Ground-state bootstrap of three planar rotors with chiral coupling

The angles φⱼ have period 2π, and nⱼ = −i ∂/∂φⱼ has no cut-off. H = n₁² + n₂² + n₃² + V, with
  V = 2 sin(φ₁ − φ₃) + 2 sin(φ₂ − φ₃) − 4 cos 3φ₁ − 4 cos 3φ₂ − 4 cos 3φ₃.
Bound the ground energy E₀ on both sides.

Bounds are rounded outwards (lower ones down, upper ones up). Gaps and growth factors come from the printed numbers.

The ground state is invariant under (φ₁, φ₂) → (φ₂, φ₁). For an angle θ, write i[H, θ] = 2κm with [θ, m] = i, and V′ = i[m, V]. The stationarity of m sin tθ is the recursion 2κt⟨m cos tθ m⟩ = ⟨V′ sin tθ⟩ − ½κt³⟨cos tθ⟩. For instance, at t = 1:
  θ = 3φ₁: κ = 9, m = (1/3)n₁, V′ = (2 cos(φ₁ − φ₃) + 12 sin 3φ₁)/3
    ⟨m cos θ m⟩ = (12 − 27⟨cos 3φ₁⟩ + 2⟨sin(2φ₁ + φ₃)⟩ + 2⟨sin(4φ₁ − φ₃)⟩ − 12⟨cos 6φ₁⟩)/108
  θ = φ₁ − φ₃: κ = 2, m = 0.5n₁ − 0.5n₃, V′ = 2 cos(φ₁ − φ₃) + cos(φ₂ − φ₃) + 6 sin 3φ₁ − 6 sin 3φ₃
    ⟨m cos θ m⟩ = −0.25⟨cos(φ₁ − φ₃)⟩ + 0.125⟨sin(φ₁ − φ₂)⟩ + 0.75⟨cos(2φ₁ + φ₃)⟩ + 0.75⟨cos(φ₁ + 2φ₃)⟩ + 0.25⟨sin(2φ₁ − 2φ₃)⟩ + 0.125⟨sin(φ₁ + φ₂ − 2φ₃)⟩ − 0.75⟨cos(4φ₁ − φ₃)⟩ − 0.75⟨cos(φ₁ − 4φ₃)⟩
  θ = 3φ₃: κ = 9, m = (1/3)n₃, V′ = (−2 cos(φ₁ − φ₃) − 2 cos(φ₂ − φ₃) + 12 sin 3φ₃)/3
    ⟨m cos θ m⟩ = (12 − 2⟨sin(φ₁ + 2φ₃)⟩ − 2⟨sin(φ₂ + 2φ₃)⟩ − 27⟨cos 3φ₃⟩ + 2⟨sin(φ₁ − 4φ₃)⟩ + 2⟨sin(φ₂ − 4φ₃)⟩ − 12⟨cos 6φ₃⟩)/108

For a real periodic F, H is the local energy ε = (H exp F)/exp F plus a positive form in the operators ∂ⱼ − ∂ⱼF. Take
  F = −0.27 sin(φ₁ − φ₃) − 0.27 sin(φ₂ − φ₃) + 0.31 cos 3φ₁ + 0.31 cos 3φ₂ + 0.3 cos 3φ₃
  ∂₁F = −0.27 cos(φ₁ − φ₃) − 0.93 sin 3φ₁
  ∂₂F = −0.27 cos(φ₂ − φ₃) − 0.93 sin 3φ₂
  ∂₃F = 0.27 cos(φ₁ − φ₃) + 0.27 cos(φ₂ − φ₃) − 0.9 sin 3φ₃
  ε = −1.4157 + 1.46 sin(φ₁ − φ₃) − 0.0729 cos(φ₁ − φ₂) + 1.46 sin(φ₂ − φ₃) − 1.21 cos 3φ₁ − 0.2511 sin(2φ₁ + φ₃) + 0.243 sin(φ₁ + 2φ₃) − 1.21 cos 3φ₂ − 0.2511 sin(2φ₂ + φ₃) + 0.243 sin(φ₂ + 2φ₃) − 1.3 cos 3φ₃ − 0.0729 cos(2φ₁ − 2φ₃) − 0.0729 cos(φ₁ + φ₂ − 2φ₃) − 0.0729 cos(2φ₂ − 2φ₃) − 0.2511 sin(4φ₁ − φ₃) − 0.243 sin(φ₁ − 4φ₃) − 0.2511 sin(4φ₂ − φ₃) − 0.243 sin(φ₂ − 4φ₃) + 0.43245 cos 6φ₁ + 0.43245 cos 6φ₂ + 0.405 cos 6φ₃
A sum of squares proves ε ≥ −7, so E₀ ≥ −7.

At level L, an operator O combines products of up to L of V's exponentials, and of up to L − 1 with one nⱼ. Every state has ⟨O†O⟩ ≥ 0, and the ground state is stationary and has ⟨O†[H, O]⟩ ≥ 0 too. The least and greatest ⟨H⟩ that they allow bound E₀, by exactly checked semidefinite duals. The gap is from the lower bound to the best trial energy, relative to the energy gained from V, −E₀ ≈ 4.51.

L | operators | lower, from ⟨O†O⟩ alone | lower | upper | gap | seconds
1 | 14 | −6.96 | −6.13 | none | 0.36 | 0.1
2 | 94 | −4.65 | −4.570 | 2.40 | 0.014 | 71

Trial states give E₀ ≤ −4.43 (a product state) and E₀ ≤ −4.509 (all |nⱼ| ≤ 13). With constraints left out at level 2:

restriction | lower | distance from the best trial energy grows by
only multiples of one term's angle | −4.74 | ×3.8
⟨O†[H, O]⟩ ≥ 0 only at level 1, stationarity kept | −4.62 | ×1.8
no new operator uses 3φ₁ or 3φ₂ | −4.95 | ×7.2

The constraints bound other means too. The last two columns are uncertified.

mean of | certified at level 2, with ⟨H⟩ ≤ the trial energy | an optimum of ⟨O†O⟩ ≥ 0 at level 1 | product state
sin(φ₁ − φ₃) | [−0.775, −0.686] | −0.82 | −0.75
cos 3φ₁ | [0.412, 0.487] | 0.53 | 0.46

The harmonic approximation min V + ½Σω, with min V ≈ −15.537 and ω ≈ 8.46, 8.68, 9.07, gives −2.432, which is provably too high.